An electron in a tetragonal nanocrystal with 8 facets

In nm, the crystal is cut out by x + z ≤ 6, with its images under all sign changes and the exchange of x and y. Bound the lowest eigenvalue λ of the continuum −∇² with hard walls, and the confinement energy 38.1λ/m meV for an effective mass of m = 0.1 electron masses.

Bounds are rounded outwards (lower ones down, upper ones up). Gaps, percentages and energies in meV come from the printed bounds.

facet | copies | corners | area | distance from (0, 0, 0) | copies×area/distance
x + z = 6 | 8 | (6, −6, 0), (6, 6, 0), (0, 0, 6) | 36√2 | 3√2 | 96

The volume is 576, and a ball of that volume has a lower level (Faber–Krahn), so λ ≥ 0.3704. A trial state that is constant on scaled copies of the surface gives λ ≤ π²Σ(area/distance)/(3×volume) ≈ π²×96.000/(3×576.00), at most 0.5484.

The section at height z or −z has the area S = 144 − 48z + 4z² for 0 ≤ z ≤ 6. By Faber–Krahn in the plane it costs at least V = (2.4048255…)²π/S, so the lowest level of −f″ + Vf is a lower bound. With each slab's least V, integrate −f″ + Vf = 0.322f downwards from f(6) = 0:

down to z | largest S | V ≥ | −f′/f
5.6 | 0.6400 | 28.3 | 5.45
5.2 | 2.560 | 7.09 | 2.84
4.8 | 5.760 | 3.15 | 1.92
4.4 | 10.24 | 1.77 | 1.44
4 | 16.00 | 1.13 | 1.13
3.6 | 23.04 | 0.788 | 0.908
3.2 | 31.36 | 0.579 | 0.743
2.8 | 40.96 | 0.443 | 0.611
2.4 | 51.84 | 0.350 | 0.500
2 | 64.00 | 0.283 | 0.404
1.6 | 77.44 | 0.234 | 0.317
1.2 | 92.16 | 0.197 | 0.236
0.8 | 108.2 | 0.167 | 0.159
0.4 | 125.4 | 0.144 | 0.082
0 | 144.0 | 0.126 | 0.0023

With no node and f still growing at the middle, λ ≥ 0.322. Among states even under x → −x, y → −y and z → −z, Liu's Crouzeix–Raviart bound (8256 faces) puts the first two levels above 0.410 and 1.13. Given the second, Lehmann–Goerisch turns each Ritz upper bound into a lower one, here with polynomials on 32 tetrahedra:

degree | functions | lower | upper | gap/upper | time
2 | 44 | 0.422 | 0.435 | 3.0% | 20 ms
3 | 146 | 0.42640 | 0.42668 | 0.066% | 30 ms
4 | 344 | 0.426498 | 0.426536 | 0.0089% | 50 ms
6 | 1156 | 0.4265147 | 0.4265189 | 0.00098% | 0.2 s

With 0.4265147 ≤ λ ≤ 0.4265189, the energy is 162.502 to 162.504 meV, of which Faber–Krahn proves 87% and the slices 75%. The lowest level that is odd under x → −x lies in [0.81049, 0.81062], by the same method, so it is 146.29 to 146.35 meV higher. The lowest level that is odd under z → −z lies in [0.95122, 0.95149], by the same method, so it is 199.91 to 200.02 meV higher.